A ground-state bootstrap for the three-spin Ising chain in a transverse field

Each site n ∈ ℤ has a spin ½, with Pauli matrices Xₙ, Yₙ, Zₙ, and

H = Σₙ [−XₙXₙ₊₁Xₙ₊₂ − 0.75 Zₙ].

Without a trial state, bound ⟨XₙXₙ₊₁Xₙ₊₂⟩ and the energy per site, e, in every translation-invariant ground state.

Bounds are rounded outwards (lower ones down, upper ones up). Widths and percentages come from the printed bounds.

A ground state is stationary and no local operator A can lower its energy, so ⟨[H, A]⟩ = 0 and ⟨A†[H, A]⟩ ≥ 0. Here

[H, Xₙ] = 2i(−0.75Yₙ),
[H, Yₙ] = 2i(0.75Xₙ − Xₙ₋₂Xₙ₋₁Zₙ − Xₙ₋₁ZₙXₙ₊₁ − ZₙXₙ₊₁Xₙ₊₂),
[H, Zₙ] = 2i(Xₙ₋₂Xₙ₋₁Yₙ + Xₙ₋₁YₙXₙ₊₁ + YₙXₙ₊₁Xₙ₊₂).

A semidefinite program over locally translation-invariant density matrices on four spins gives only ⟨XₙXₙ₊₁Xₙ₊₂⟩ ≥ −1. Each line adds one equation, or the real part of one inequality, rescaled and with its strings translated to the origin. It was picked for its gain and brevity, from up to 12 violated ones tried at that step. Its value at the previous optimum and the program's new bound follow. Any last steps that gained almost nothing are left out.
- A = X₁ + 2iY₁: ⟨5Z₁ + 16X₁X₂X₃⟩ ≥ 4 (was −16.00), and now ⟨XₙXₙ₊₁Xₙ₊₂⟩ ≥ −0.061.
- A = X₁Y₂X₃: ⟨4Z₁ − 3X₁X₂X₃ + 3X₁Y₂Y₃ + 3Y₁Y₂X₃ + 4X₁Z₂X₄ + 4X₁Z₃X₄⟩ = 0 (was 4.78), and now ⟨XₙXₙ₊₁Xₙ₊₂⟩ ≥ −0.028.
- A = X₁ + iY₁: ⟨Z₁ + 2X₁X₂X₃⟩ ≥ 1 (was 0.83), and now ⟨XₙXₙ₊₁Xₙ₊₂⟩ ≥ 0.042.
- A = Y₂ − 2iZ₁X₂ + Z₁Y₂: ⟨3Z₁ + 3Z₁Z₂ + 34X₁X₂X₃ + 8X₁Y₂Y₃ + 8Y₁Y₂X₃ − 8X₁X₂X₃Z₄ + 4Z₁X₂X₃X₄⟩ ≥ 6 (was 4.58), and now ⟨XₙXₙ₊₁Xₙ₊₂⟩ ≥ 0.051.

Starting afresh from ⟨XₙXₙ₊₁Xₙ₊₂⟩ ≤ 1:
- A = 3X₁ + iY₁: ⟨5Z₁ + 2X₁X₂X₃⟩ ≥ 3 (was 2.00), and now ⟨XₙXₙ₊₁Xₙ₊₂⟩ ≤ 0.940.
- A = X₁Y₂X₃: ⟨4Z₁ − 3X₁X₂X₃ + 3X₁Y₂Y₃ + 3Y₁Y₂X₃ + 4X₁Z₂X₄ + 4X₁Z₃X₄⟩ = 0 (was −1.24), and now ⟨XₙXₙ₊₁Xₙ₊₂⟩ ≤ 0.921.

Starting afresh from e ≤ 1.134:
- A = X₁X₂ + 2iX₁Y₂ − Y₁Y₂: ⟨6Z₁ − 3Z₁Z₂ + 7X₁X₂X₃ − 2Z₁X₂X₃X₄⟩ ≥ 3 (was −9.98), and now e ≤ 0.087.
- A = 2X₂ + iY₂ + iZ₁Y₂: ⟨3Z₁ + 3Z₁Z₂ + 10X₁X₂X₃ + 4Z₁X₂X₃X₄⟩ ≥ 6 (was −5.72), and now e ≤ −0.467.
- A = 2X₁ + iY₁: ⟨5Z₁ + 4X₁X₂X₃⟩ ≥ 4 (was 1.10), and now e ≤ −0.647.

The state may be averaged over complex conjugation and over the Pauli strings that commute with H, which settles many equations. With the remaining ones that fit the window (for single strings A within it), and the inequalities of all A on k adjacent spins, the bounds are as follows. Widths are those of e, relative to the estimate |e| ≈ 1.10098 from the trial state below.

spins | k | equations | ⟨XₙXₙ₊₁Xₙ₊₂⟩ | e | width / |e| | time
3 | 1 | 0 | −0.001 to 0.971 | −1.251 to −0.707 | 49% | 0.04 s
4 | 2 | 1 | 0.092 to 0.905 | −1.134 to −0.737 | 36% | 0.06 s
5 | 3 | 5 | 0.264 to 0.894 | −1.120 to −0.824 | 27% | 0.2 s
6 | 4 | 32 | 0.413 to 0.884 | −1.120 to −0.931 | 17% | 4 s

A matrix-product state of bond dimension 16 has ⟨XₙXₙ₊₁Xₙ₊₂⟩ = 0.8807 and proves e ≤ −1.10098. On six spins:

conditions | ⟨XₙXₙ₊₁Xₙ₊₂⟩
equations only | −0.908 to 0.908
equations, k = 1 | 0.193 to 0.903
equations, k = 2 | 0.229 to 0.896
equations, k = 3 | 0.315 to 0.886
equations, k = 4 | 0.413 to 0.884
e ≤ −1.10098 only | 0.665 to 0.938
equations, k = 4, e ≤ −1.10098 | 0.771 to 0.884

The interval from commutators, of width 0.471, is 1.7 times wider than the one from the trial energy, of width 0.273. On six spins positivity alone gives e ≥ −1.120, and commutators add nothing to these digits. Without a trial state, the best bounds are 0.413 ≤ ⟨XₙXₙ₊₁Xₙ₊₂⟩ ≤ 0.884 and −1.120 ≤ e ≤ −0.931. They come from the first table's row for six spins. The programs' certificates are not printed.